Sturmian bounds for Li₂H₃⁸⁺ as a piece of the face-centred cubic lattice

Nuclei 1–5, of charges 1, 1, 3, 1, 3, are fixed at (0,0,0), (1,0,1), (2,1,1), (3,1,0) and (3,2,1), in units of 0.6/√2. An electron in ℝ³, at distances r₁, …, r₅ from them, has H = −½Δ − 1/r₁ − 1/r₂ − 3/r₃ − 1/r₄ − 3/r₅ in atomic units. We enclose its ground energy E.

Bounds are rounded outwards (lower ones down, upper ones up), and the ratios Mv/v up for E's lower bound and down for its upper one. Gaps and percentages of −E come from the printed bounds.

The point group is C₁, and no two sites are equivalent. The table gives the distances Rᵢⱼ, the potential of the other charges Zⱼ, and ⟨H⟩ (rounded up) in each nucleus's own 1s orbital. Distances, overlaps and matrices are shown rounded, but used unrounded.
site | to 1 | to 2 | to 3 | to 4 | to 5 | Σ Zⱼ/Rᵢⱼ | 1s energy
1 | 0 | 0.6 | 1.04 | 1.34 | 1.59 | 7.19 | −5.82
2 | 0.6 | 0 | 0.6 | 1.04 | 1.2 | 10.1 | −6.67
3 | 1.04 | 0.6 | 0 | 0.6 | 0.6 | 9.30 | −13.1
4 | 1.34 | 1.04 | 0.6 | 0 | 0.6 | 11.7 | −7.02
5 | 1.59 | 1.2 | 0.6 | 0.6 | 0 | 8.13 | −12.1
Site 3 gives E ≤ −13.1, and merging all 9 units of charge gives E ≥ −40.5.

In the inner product of −½Δ + k²/2, k/rᵢ = Σₙ Pᵢₙ/n, where Pᵢₙ projects on the n² Sturmians of shell n about site i (hydrogen orbitals, all with exponent k). So H ≥ −k²/2 exactly when K = Σ ZᵢPᵢₙ/n is at most k (Birman–Schwinger). Past shell N, replacing 1/n by 1/(N+1) raises K and gives a lower bound on E, while replacing it by 0 gives an upper bound. As Σₙ Pᵢₙ = 1, either leaves a finite matrix.

For N = 1, K ≤ 4.5 + ½Σ ZᵢPᵢ₁, and that sum's nonzero eigenvalues are those of Mᵢⱼ = S(Rᵢⱼ)Zⱼ, with the overlap S(R) = (1+kR)e^(−kR). For a positive v, the top one lies between the least and greatest (Mv)ᵢ/vᵢ (Collatz–Wielandt). At k = 6.3, S(0.6) = 0.109, S(1.04) = 0.011, S(1.2) = 0.0045, S(1.34) = 0.0020 and the rest are under 0.0005. Here are M and a v:
M | 1 | 2 | 3 | 4 | 5 | v | Mv/v
1 | 1 | 0.109 | 0.032 | 0.002 | 0.001 | 1 | 1.146
2 | 0.109 | 1 | 0.327 | 0.011 | 0.013 | 1 | 1.461
3 | 0.011 | 0.109 | 3 | 0.109 | 0.327 | 1 | 3.557
4 | 0.002 | 0.011 | 0.327 | 1 | 0.327 | 1 | 1.668
5 | <0.001 | 0.004 | 0.327 | 0.109 | 3 | 1 | 3.442
So K ≤ 4.5 + 3.557/2 ≤ 6.3, and E ≥ −19.845.
For the upper bound, K ≥ Σ ZᵢPᵢ₁. At k = 4.1, S(0.6) = 0.296, S(1.04) = 0.074, S(1.2) = 0.043, S(1.34) = 0.027 and S(1.59) = 0.011. Here are M and a v:
M | 1 | 2 | 3 | 4 | 5 | v | Mv/v
1 | 1 | 0.296 | 0.223 | 0.027 | 0.034 | 2 | 4.309
2 | 0.296 | 1 | 0.887 | 0.074 | 0.130 | 6 | 4.249
3 | 0.074 | 0.296 | 3 | 0.296 | 0.887 | 18 | 4.108
4 | 0.027 | 0.074 | 0.887 | 1 | 0.887 | 10 | 4.153
5 | 0.011 | 0.043 | 0.887 | 0.296 | 3 | 17 | 4.129
So K reaches 4.108 ≥ 4.1, and E ≤ −8.405.

More shells, with k tuned, give these bounds in interval arithmetic.
N | functions | tail 9/(N+1) | lower | upper | gap/(−E) | time
1 | 5 | 9/2 | −19.2 | −8.4 | 76% | 50 ms
2 | 25 | 3 | −15.5 | −11.5 | 28% | 40 ms
3 | 70 | 9/4 | −14.7 | −13.0 | 12% | 50 ms
4 | 150 | 9/5 | −14.42 | −13.67 | 5.3% | 80 ms
6 | 455 | 9/7 | −14.28 | −14.07 | 1.5% | 0.3 s
8 | 1020 | 1 | −14.244 | −14.157 | 0.61% | 1.7 s
10 | 1925 | 9/11 | −14.231 | −14.182 | 0.35% | 5.9 s
From N = 6 to 10 the gap falls like N^−2.8. The upper bound passes site 3's −13.1 by N = 4. An uncertified Ritz calculation in 269 Gaussians gives −14.212.

A cut only misprices the weight beyond it. Here, uncertified, are the N = 10 trial state's weights ⟨Pᵢₙ⟩ in percent, the Gaussians' ⟨1/rᵢ⟩ = −∂E/∂Zᵢ, and the same derivative of the N = 2 lower bound.
site | n=1 | 2 | 3 | 4 | 5 | 6 | n>6 | ⟨1/rᵢ⟩ | at N=2
1 | 0.2 | 2.6 | 12.9 | 28.0 | 26.4 | 12.5 | 17.4 | 0.834 | 1.47
2 | 4.0 | 19.5 | 34.9 | 23.5 | 8.4 | 3.4 | 6.3 | 1.29 | 1.61
3 | 61.5 | 26.5 | 8.3 | 1.3 | 0.9 | 0.4 | 1.1 | 2.96 | 3.31
4 | 14.8 | 43.2 | 31.1 | 4.3 | 2.5 | 1.0 | 3.1 | 1.84 | 2.02
5 | 40.2 | 33.2 | 18.1 | 4.1 | 1.7 | 0.8 | 1.9 | 2.46 | 3.09
So ⟨−½Δ⟩ ≈ −14.21 + 0.834 + 1.29 + 3×2.96 + 1.84 + 3×2.46 ≈ 6.0. Cutting only some sites from 6 shells to 2 drops the lower bound from −14.28 to −14.75 for {1} (3.3% of −E), −14.50 for {2} (1.6%), −14.46 for {5} (1.3%), −14.38 for {3} (0.71%) and −14.35 for {4} (0.49%).

Taking one nucleus away, with the others fixed, releases its repulsion less the rise in E:
removed | N | new E | repulsion lost | net energy released
1 | 10 | [−13.402, −13.369] | [7.188, 7.189] | [6.326, 6.409]
2 | 8 | [−13.008, −12.930] | [10.128, 10.129] | [8.82, 8.96]
3 | 8 | [−7.712, −7.611] | [27.886, 27.887] | [21.26, 21.42]
4 | 10 | [−12.465, −12.417] | [11.707, 11.708] | [9.893, 9.991]
5 | 8 | [−8.744, −8.696] | [24.389, 24.390] | [18.854, 18.952]
Losing nucleus 3 provably releases most among these.